Stretching zero-point energy of trans-2,3-dimethyloxirane

Consider the 8 bonds to hydrogen of trans-2,3-dimethyloxirane (SMILES C[C@@H]1O[C@H]1C), leaving out all other motion: 1 and 2 are C–H (1.103 Å, a = 1.93 Å⁻¹); 3 and 4 are C–H (1.102 Å, a = 1.94 Å⁻¹); 5 and 6 are C–H (1.101 Å, a = 1.93 Å⁻¹); 7 and 8 are C–H (1.102 Å, a = 1.96 Å⁻¹). With Δrᵢ a bond's extension and aᵢ its Morse parameter, let xᵢ = aᵢΔrᵢ ∈ ℝ, pᵢ = −i∂/∂xᵢ and yᵢ = 1 − exp(−xᵢ). Wilson's kinetic matrix and B3LYP/def2-SVP force constants, rounded and without couplings under 0.4%, give symmetric matrices g and f. In cm⁻¹, H = p·gp + y·fy, with

p·gp = 67.5(p₁² + p₂² + p₅² + p₆²) + 68.2(p₃² + p₄²) + 69.7(p₇² + p₈²) − 3.2(p₁p₃ + p₂p₄ + p₃p₅ + p₄p₆) − 3.4(p₁p₅ + p₂p₆),
y·fy = 35500(y₁² + y₂²) + 35200(y₃² + y₄²) + 36000(y₅² + y₆²) + 34200(y₇² + y₈²) + 370(y₁y₃ + y₂y₄) + 300(y₃y₅ + y₄y₆).

Bound its lowest eigenvalue E. All claims are about this model, not about experiment.

Bounds, including any figure marked "at least", are rounded outwards (lower ones down, upper ones up); within lower bounds, ε and d·η/2 are rounded up, and the bonds' energies down. The percentages below come from the printed numbers.

Uncoupled, each bond would be a Morse oscillator with energy √(gᵢᵢfᵢᵢ) − gᵢᵢ/4, in all 2·1531.108 + 2·1532.350 + 2·1541.971 + 2·1526.512 = 12263.882. Since |2gᵢⱼpᵢpⱼ| ≤ ε(gᵢᵢpᵢ² + gⱼⱼpⱼ²) for ε = |gᵢⱼ|/√(gᵢᵢgⱼⱼ), and likewise for f, paying for the cross terms leaves the shares (0.95, 0.95, 0.952, 0.952, 0.95, 0.95, 1, 1) of the gᵢᵢ and (0.994, 0.994, 0.989, 0.989, 0.995, 0.995, 1, 1) of the fᵢᵢ. So E ≥ 2·1488.22 + 2·1487.18 + 2·1499.54 + 2·1526.51 = 12002.9, and with one quantum in bond 3 the next level is at least 14879.89.

Completing a square with any vector field F(x) gives p·gp ≥ div F − F·g⁻¹F. Take F = N(y − η) for a matrix N with diagonal d, so that div F = Σdᵢ(1 − yᵢ), and put η = f⁻¹d/2. What remains is a quadratic form, and

E ≥ tr N − d·η/2 whenever f − Nᵀg⁻¹N ⪰ 0.

For N = diag(1513.6, 1513.6, 1519.5, 1519.5, 1523.7, 1523.7, 1543.9, 1543.9) that matrix has the pivots 1520, 1520, 1040, 1040, 0.948, 0.948, 1.62, 1.62, and E ≥ 12201.4 − 131.55. The choice N = √(gf) makes the matrix vanish. Its trace is half the sum of the harmonic frequencies 3037.2, 3037.2, 3087.9, 3087.9, 3124.8, 3124.8, 3148.7, 3148.7, which before their rounding is at least 12398.574. It has d = (1547.69, 1547.69, 1549.09, 1549.09, 1558.57, 1558.57, 1543.94, 1543.94) and η = (0.0217, 0.0217, 0.0218, 0.0218, 0.0216, 0.0216, 0.0226, 0.0226), whose unrounded values give d·η/2 ≤ 135.776.

From above, take the product of exp(−bᵢ(1 − mᵢ)xᵢ + bᵢyᵢ), with b = (22.93, 22.93, 22.72, 22.72, 23.09, 23.09, 22.15, 22.15) and means ⟨y⟩ = m = (0.0217, 0.0217, 0.0218, 0.0218, 0.0216, 0.0216, 0.0226, 0.0226). Its energy is 6063.79 (kinetic) + 6064.68 (variances) + 136.05 (m·fm). Ritz's method multiplies it by polynomials in y. Each distance below is to the best opposite bound, 12262.811712 or 12262.811714, relative to the anharmonic correction 135.776.

method | bound | distance | time
N diagonal | ≥ 12069.85 | 142% | 30 ms
N on bonds that meet (20 entries) | ≥ 12262.798 | 0.010% | 30 ms
N full (64 entries) | ≥ 12262.798 | 0.010% | 10 ms
degree 0 (1 function) | ≤ 12264.6 | 1.3% | 40 ms
degree 2 (45 functions) | ≤ 12262.838 | 0.019% | 50 ms
degree 4 (495 functions) | ≤ 12262.811760 | 3.5×10⁻⁵% | 80 ms
degree 6 (3003 functions) | ≤ 12262.811714 | 1.5×10⁻⁶% | 200 ms

Temple's inequality, with the variance 0.002724 at degree 6 and the next level's bound 14879.89, gives E ≥ 12262.811712. That beats the full N. So 12262.811712 ≤ E ≤ 12262.811714 for trans-2,3-dimethyloxirane, and the uncoupled value is too high by at least 1.0.

Forcing some entries of N to zero, and maximizing its trace again, shows what the 5 kinds of pair with the largest |NᵢⱼNⱼᵢ| are worth; the loss is the fall in the lower bound. Couplings are relative to the geometric mean of the diagonal, and the correlation of the y's is the Ritz state's.

pairs | bonds | in g | in f | correlation | loss
(1,5) (2,6) | C–H, C–H | −0.025 | 0 | −0.013 | 77
(3,5) (4,6) | C–H, C–H | −0.024 | 0.004 | −0.014 | 59
(1,3) (2,4) | C–H, C–H | −0.024 | 0.005 | −0.014 | 56
(3,4) | C–H, C–H | 0 | 0 | −2×10⁻¹¹ | <0.3
(5,6) | C–H, C–H | 0 | 0 | 0.000 | <0.3

For other masses, recalculate the full N, and the Ritz value at degree 6 with b and m adapted to the new g. A deuteron on bond 1 makes g₁₁ = 36.37 and 11858.553 ≤ E ≤ 11858.568. A deuteron on bond 3 makes g₃₃ = 36.75 and 11858.268 ≤ E ≤ 11858.283. A deuteron on bond 5 makes g₅₅ = 36.37 and 11855.675 ≤ E ≤ 11855.690. A deuteron on bond 7 makes g₇₇ = 37.6 and 11860.871 ≤ E ≤ 11860.885. In this model deuterium therefore prefers bond 5 (C–H), by at least 2.5 cm⁻¹.

Gaps and ratios use the printed bounds unless stated. Intermediate decimals and uncertified values are each rounded from full precision. The final lower bound is from Temple's inequality.